BHe⁵⁺ at a bond length of 0.5: a two-sided bound from Temple's inequality, with a James–Coolidge function

Electrons 1 and 2 move around two fixed nuclei on the z axis: A, of charge 5, at z = −0.25, and B, of charge 2, at z = 0.25. The boron nucleus is A, not B. Electron 1's distances from them are a₁ and b₁, electron 2's are a₂ and b₂, u is the distance between the electrons, and ∇ acts on the coordinates of both. E is the ground-state energy. In atomic units, without the constant Coulomb energy between A and B,
  H = −∇²/2 + V, with V = −5/a₁ − 5/a₂ − 2/b₁ − 2/b₂ + 1/u.
The task is to bound E from both sides, without a basis set. Proved bounds are rounded outwards at each step, starting from unrounded values, and the window comes from the printed bounds.

Use the prolate spheroidal coordinates λ₁ = (a₁ + b₁)/0.5 and μ₁ = (a₁ − b₁)/0.5, let p₁ = λ₁² − μ₁², and likewise for electron 2, so that V = 1/u − 28λ₁/p₁ − 28λ₂/p₂ + 12μ₁/p₁ + 12μ₂/p₂. The ground state is unique and positive, so it is a function of λ₁, μ₁, λ₂, μ₂ and u that is symmetric in 1 and 2. With Δ = ∇²,
  |∇λ₁|² = 16(λ₁² − 1)/p₁, |∇μ₁|² = 16(1 − μ₁²)/p₁, |∇u|² = 2, Δλ₁ = 32λ₁/p₁, Δμ₁ = −32μ₁/p₁, Δu = 4/u,
  ∇λ₁·∇u = (λ₁(p₁ − λ₂² − μ₂² + 16u²) + 2λ₂μ₁μ₂)/(2up₁),
  ∇μ₁·∇u = −(μ₁(−p₁ − λ₂² − μ₂² + 16u²) + 2λ₁λ₂μ₂)/(2up₁),
and likewise with 1 and 2 exchanged. The other products of gradients are 0.

Let E₁ be the next level among states of this form. On these states (H − E)(H − E₁) ≥ 0, as no level lies between. For a trial state with mean ⟨H⟩ < E₁ and variance σ² = ⟨H²⟩ − ⟨H⟩², that gives
  ⟨H⟩ − σ²/(E₁ − ⟨H⟩) ≤ E ≤ ⟨H⟩ (Temple's inequality).
E₁ may be replaced by a proved lower bound that is still above ⟨H⟩, but not by a variational estimate, which is too high. So first bound E₁ from below.

Leaving out the repulsion can only lower each level, and leaves sums of two orbital energies. The two orbitals have opposite angular momenta about the axis, and a larger angular momentum costs more. The lowest such state of this form is 1σ², and every other is at least as high as 1σ2σ or 1π².

To bound the orbital energies from below, let T = (k² − ∇²)/2 for one electron, and let −U be its attraction to the nuclei. By the Birman–Schwinger principle, it has as many levels below −k²/2 as kT⁻¹U has eigenvalues above k. For one nucleus of charge Z, that operator's eigenvalues are Z/n, and its eigenfunctions are the Sturmians of shell n, which are hydrogen-like orbitals that all have the exponent k. Keep the shells n ≤ N on each nucleus, and raise its other eigenvalues to Z/(N + 1). The result is the constant 7/(N + 1) plus an operator of finite rank, whose eigenvalues come from the Sturmians' overlaps, such as (1 + kR) exp(−kR) for two 1s Sturmians a distance R apart. Solving for k, separately for each parity in x and y, gives these lower bounds:
  orbital | N = 1 | N = 2 | N = 3
  1σ | −18.37 | −17.16 | −16.87
  2σ | −9.26 | −7.68 | −7.40
  1π | −6.13 | −5.62 | −5.56
Those for N = 3 were verified in interval arithmetic. They give −24.27 for 1σ2σ and −11.12 for 1π², which proves E₁ ≥ −24.27.

Now take ψ = P exp(−S), with P a polynomial and S = α(λ₁ + λ₂) + β(μ₁ + μ₂). Then
  Hψ = (WP + ∇S·∇P − ΔP/2) exp(−S), with W = V + ΔS/2 − |∇S|²/2.
If every term of P has a factor 1 + u/2 or u², the pole 1/u cancels. The variance is the mean square of Hψ/ψ − ⟨H⟩, the deviation of the local energy. The tables of regions show where that is large, but do not steer the search. Each round screens the unused terms in a fixed list of 46, with rough integrals and exponents. It shortlists the three that look best and, at random, up to three that look poorer, optimizes these more accurately, and keeps whichever gives the least σ². From round 4 on, it also keeps the runner-up, not counting near-ties, if that cuts σ² by a further 12% or so. For each state that is kept, P is optimized again after S is rounded. These rounds are only computed, and the last state is then treated rigorously.

Start with S = 1.35(λ₁ + λ₂) + 1.12(μ₁ + μ₂) and P = 1 + u/2.
Then ⟨H⟩ ≈ −30.06 and σ² ≈ 5.3. Temple's correction is about 5.3/5.8 ≈ 0.91.

Round 1. Of five regions, which may overlap, these have the largest shares of the variance:
  region | probability | share of σ² | mean deviation there
  an electron within 0.1 of a nucleus | 15% | 53% | −0.6
  μ₁μ₂ > 0.4 | 33% | 16% | 0.3
  μ₁μ₂ < −0.4 | 3% | 39% | −5
With the parameters that minimize σ² for each shortlisted term:
  term | its coefficient | ⟨H⟩ | σ²
  (1 + u/2)(λ₁²λ₂ + λ₁λ₂²) | no gain (meaning under about 1%)
  (1 + u/2)(λ₁μ₂² + λ₂μ₁²) | 0.079 | −30.20 | 2.59
  (1 + u/2)(λ₁ + λ₂) | no gain
  (1 + u/2)(μ₁² + μ₂²) | 0.20 | −30.22 | 1.46
  (1 + u/2)(λ₁μ₁² + λ₂μ₂²) | 0.13 | −30.17 | 2.97
Keep (1 + u/2)(μ₁² + μ₂²). Rounded, S = 1.35(λ₁ + λ₂) + 0.85(μ₁ + μ₂) and P = (1 + u/2)(1 + 0.2(μ₁² + μ₂²)).
Then ⟨H⟩ ≈ −30.22 and σ² ≈ 1.5. Temple's correction is about 1.5/6.0 ≈ 0.25.

Round 2. Of five regions, which may overlap, these have the largest shares of the variance:
  region | probability | share of σ² | mean deviation there
  u < 0.2 | 9% | 19% | −1.4
  an electron within 0.1 of a nucleus | 14% | 32% | −0.6
  μ₁μ₂ > 0.4 | 28% | 27% | −0.4
With the parameters that minimize σ² for each shortlisted term:
  term | its coefficient | ⟨H⟩ | σ²
  u² | −0.29 | −30.231 | 0.806
  u²(μ₁² + μ₂²) | −0.13 | −30.223 | 1.26
  u²(μ₁ + μ₂) | 0.20 | −30.226 | 0.986
  u²(λ₁μ₁² + λ₂μ₂²) | −0.078 | −30.222 | 1.22
  u²(μ₁³ + μ₂³) | 0.15 | −30.226 | 1.03
  u²(λ₁μ₂ + λ₂μ₁) | 0.046 | −30.219 | 1.30
Keep u². Rounded, S = 1.33(λ₁ + λ₂) + 0.85(μ₁ + μ₂) and P = (1 + u/2)(1 + 0.2(μ₁² + μ₂²)) − 0.3u².
Then ⟨H⟩ ≈ −30.231 and σ² ≈ 0.82. Temple's correction is about 0.82/6.0 ≈ 0.14.

Round 3. Of five regions, which may overlap, these have the largest shares of the variance:
  region | probability | share of σ² | mean deviation there
  an electron within 0.1 of a nucleus | 14% | 44% | −0.4
  μ₁μ₂ > 0.4 | 29% | 22% | within ±0.05
  μ₁μ₂ < −0.4 | 5% | 26% | −0.9
With the parameters that minimize σ² for each shortlisted term:
  term | its coefficient | ⟨H⟩ | σ²
  u²(μ₁³ + μ₂³) | 0.11 | −30.234 | 0.565
  u²(λ₁μ₁μ₂ + λ₂μ₁μ₂) | −0.019 | −30.232 | 0.783
  u³(μ₁³ + μ₂³) | 0.084 | −30.232 | 0.701
  (1 + u/2)(μ₁³ + μ₂³) | 0.045 | −30.233 | 0.519
Keep (1 + u/2)(μ₁³ + μ₂³). Rounded, S = 1.33(λ₁ + λ₂) + 0.88(μ₁ + μ₂) and P = (1 + u/2)(1 + 0.24(μ₁² + μ₂²) + 0.05(μ₁³ + μ₂³)) − 0.3u².
Then ⟨H⟩ ≈ −30.232 and σ² ≈ 0.53. Temple's correction is about 0.53/6.0 ≈ 0.088.

Round 4. Of five regions, which may overlap, these have the largest shares of the variance:
  region | probability | share of σ² | mean deviation there
  u < 0.2 | 10% | 20% | −0.4
  an electron within 0.1 of a nucleus | 15% | 38% | −0.2
  μ₁μ₂ > 0.4 | 30% | 46% | 0.3
With the parameters that minimize σ² for each shortlisted term:
  term | its coefficient | ⟨H⟩ | σ²
  u²(μ₁³ + μ₂³) | 0.066 | −30.234 | 0.452
  (1 + u/2)(λ₁μ₂² + λ₂μ₁²) | no gain
  u³ | 0.18 | −30.235 | 0.441
  (1 + u/2)(λ₁μ₁ + λ₂μ₂) | 0.034 | −30.238 | 0.425
  u²(λ₁μ₁μ₂ + λ₂μ₁μ₂) | −0.018 | −30.233 | 0.497
The table's best two together give σ² ≈ 0.359.
Keep (1 + u/2)(λ₁μ₁ + λ₂μ₂) and u³. Rounded, S = 1.31(λ₁ + λ₂) + 0.89(μ₁ + μ₂) and P = (1 + u/2)(1 + 0.24(μ₁² + μ₂²) + 0.049(μ₁³ + μ₂³) + 0.034(λ₁μ₁ + λ₂μ₂)) − 0.43u² + 0.16u³.
Then ⟨H⟩ ≈ −30.239 and σ² ≈ 0.37. Temple's correction is about 0.37/6.0 ≈ 0.062.

Round 5. Of five regions, which may overlap, these have the largest shares of the variance:
  region | probability | share of σ² | mean deviation there
  u < 0.2 | 9% | 20% | −0.1
  an electron within 0.1 of a nucleus | 14% | 47% | −0.2
  μ₁μ₂ > 0.4 | 28% | 40% | 0.1
With the parameters that minimize σ² for each shortlisted term:
  term | its coefficient | ⟨H⟩ | σ²
  μ₁μ₂u³ | no gain
  u³(λ₁ + λ₂) | −0.014 | −30.239 | 0.354
  u²(λ₁μ₂² + λ₂μ₁²) | −0.014 | −30.239 | 0.336
  u²(μ₁³ + μ₂³) | 0.043 | −30.239 | 0.329
  u⁴(μ₁ + μ₂) | no gain
One more, within 2% of the best, is left out of the table.
Keep u²(μ₁³ + μ₂³). Rounded, S = 1.32(λ₁ + λ₂) + 0.89(μ₁ + μ₂) and P = (1 + u/2)(1 + 0.24(μ₁² + μ₂²) + 0.04(μ₁³ + μ₂³) + 0.03(λ₁μ₁ + λ₂μ₂)) − 0.4u² + 0.15u³ + 0.044u²(μ₁³ + μ₂³).
Then ⟨H⟩ ≈ −30.238 and σ² ≈ 0.34. Temple's correction is about 0.34/6.0 ≈ 0.057.

Round 6. With the parameters that minimize σ² for each shortlisted term:
  term | its coefficient | ⟨H⟩ | σ²
  λ₁λ₂(1 + u/2) | no gain
  u³(μ₁²μ₂ + μ₁μ₂²) | no gain
  u²(μ₁² + μ₂²) | −0.026 | −30.239 | 0.325
  (1 + u/2)(λ₁μ₂ + λ₂μ₁) | −0.017 | −30.240 | 0.293
  (1 + u/2)(λ₁μ₁² + λ₂μ₂²) | −0.025 | −30.239 | 0.305
One more, within 2% of the best, is left out of the table.
Keep (1 + u/2)(λ₁μ₂ + λ₂μ₁). Rounded, S = 1.32(λ₁ + λ₂) + 0.86(μ₁ + μ₂) and P = (1 + u/2)(1 + 0.24(μ₁² + μ₂²) + 0.03(μ₁³ + μ₂³) + 0.03(λ₁μ₁ + λ₂μ₂) − 0.02(λ₁μ₂ + λ₂μ₁)) − 0.4u² + 0.16u³ + 0.07u²(μ₁³ + μ₂³).
Then ⟨H⟩ ≈ −30.240 and σ² ≈ 0.30. Temple's correction is about 0.30/6.0 ≈ 0.050.

Round 7. Of five regions, which may overlap, these have the largest shares of the variance:
  region | probability | share of σ² | mean deviation there
  an electron within 0.1 of a nucleus | 14% | 42% | within ±0.05
  an electron over 0.5 from both nuclei | 19% | 20% | −0.1
  μ₁μ₂ > 0.4 | 29% | 32% | 0.2
With the parameters that minimize σ² for each shortlisted term:
  term | its coefficient | ⟨H⟩ | σ²
  u³(μ₁ + μ₂) | −0.037 | −30.240 | 0.288
  u³(μ₁³ + μ₂³) | −0.13 | −30.241 | 0.263
  u²(μ₁²μ₂ + μ₁μ₂²) | 0.047 | −30.240 | 0.280
  u⁴ | −0.15 | −30.240 | 0.272
Keep u³(μ₁³ + μ₂³). Rounded, S = 1.33(λ₁ + λ₂) + 0.86(μ₁ + μ₂) and P = (1 + u/2)(1 + 0.24(μ₁² + μ₂²) + 0.03(μ₁³ + μ₂³) + 0.03(λ₁μ₁ + λ₂μ₂) − 0.02(λ₁μ₂ + λ₂μ₁)) − 0.34u² + 0.12u³ + 0.19u²(μ₁³ + μ₂³) − 0.13u³(μ₁³ + μ₂³).
Then ⟨H⟩ ≈ −30.240 and σ² ≈ 0.27. Temple's correction is about 0.27/6.0 ≈ 0.045.

Round 8. With the parameters that minimize σ² for each shortlisted term:
  term | its coefficient | ⟨H⟩ | σ²
  (1 + u/2)(λ₁λ₂μ₁ + λ₁λ₂μ₂) | 0.0062 | −30.241 | 0.256
  u⁴ | −0.13 | −30.241 | 0.250
  u²(λ₁μ₁μ₂ + λ₂μ₁μ₂) | no gain
Two more, within 2% of the best, are left out of the table.
Keep u⁴. Rounded, S = 1.33(λ₁ + λ₂) + 0.85(μ₁ + μ₂) and P = (1 + u/2)(1 + 0.24(μ₁² + μ₂²) + 0.024(μ₁³ + μ₂³) + 0.02(λ₁μ₁ + λ₂μ₂) − 0.023(λ₁μ₂ + λ₂μ₁)) − 0.45u² + 0.36u³ + 0.2u²(μ₁³ + μ₂³) − 0.12u³(μ₁³ + μ₂³) − 0.13u⁴.
Then ⟨H⟩ ≈ −30.241 and σ² ≈ 0.26. Temple's correction is about 0.26/6.0 ≈ 0.043.

Round 9. Of five regions, which may overlap, these have the largest shares of the variance:
  region | probability | share of σ² | mean deviation there
  an electron within 0.1 of a nucleus | 14% | 43% | within ±0.05
  an electron over 0.5 from both nuclei | 19% | 21% | −0.1
  μ₁μ₂ > 0.4 | 29% | 36% | 0.2
With the parameters that minimize σ² for each shortlisted term:
  term | its coefficient | ⟨H⟩ | σ²
  λ₁λ₂u² | no gain
  (1 + u/2)(μ₁ + μ₂) | 0.043 | −30.241 | 0.245
  μ₁μ₂(1 + u/2) | −0.018 | −30.241 | 0.242
  (1 + u/2)(λ₁μ₁² + λ₂μ₂²) | −0.020 | −30.241 | 0.237
  (1 + u/2)(μ₁²μ₂ + μ₁μ₂²) | −0.0083 | −30.241 | 0.244
One more, within 2% of the best, is left out of the table.
Keep (1 + u/2)(λ₁μ₁² + λ₂μ₂²). Rounded, S = 1.32(λ₁ + λ₂) + 0.85(μ₁ + μ₂) and P = (1 + u/2)(1 + 0.26(μ₁² + μ₂²) + 0.024(μ₁³ + μ₂³) + 0.02(λ₁μ₁ + λ₂μ₂) − 0.02(λ₁μ₂ + λ₂μ₁) − 0.02(λ₁μ₁² + λ₂μ₂²)) − 0.47u² + 0.36u³ + 0.17u²(μ₁³ + μ₂³) − 0.1u³(μ₁³ + μ₂³) − 0.13u⁴.
Then σ² ≈ 0.24.
In one more round, the best shortlisted term cuts σ² by less than 4%, so stop here.

For the last state kept, Neumann's expansion of 1/u reduces the integrals to one dimension, where they were enclosed in interval arithmetic. One term of (Hψ)² has a factor 1/u², which that expansion can't treat. It is the square of a vector's component along the line between the electrons, and where they are close it was bounded by the whole vector's square, which adds a little to the variance. The result is ⟨H⟩ ≈ −30.24047 and σ² ≤ 0.245. Temple's correction is at most 0.245/5.97 ≤ 0.0411, which proves −30.2816 ≤ E ≤ −30.2404, a window of 0.041.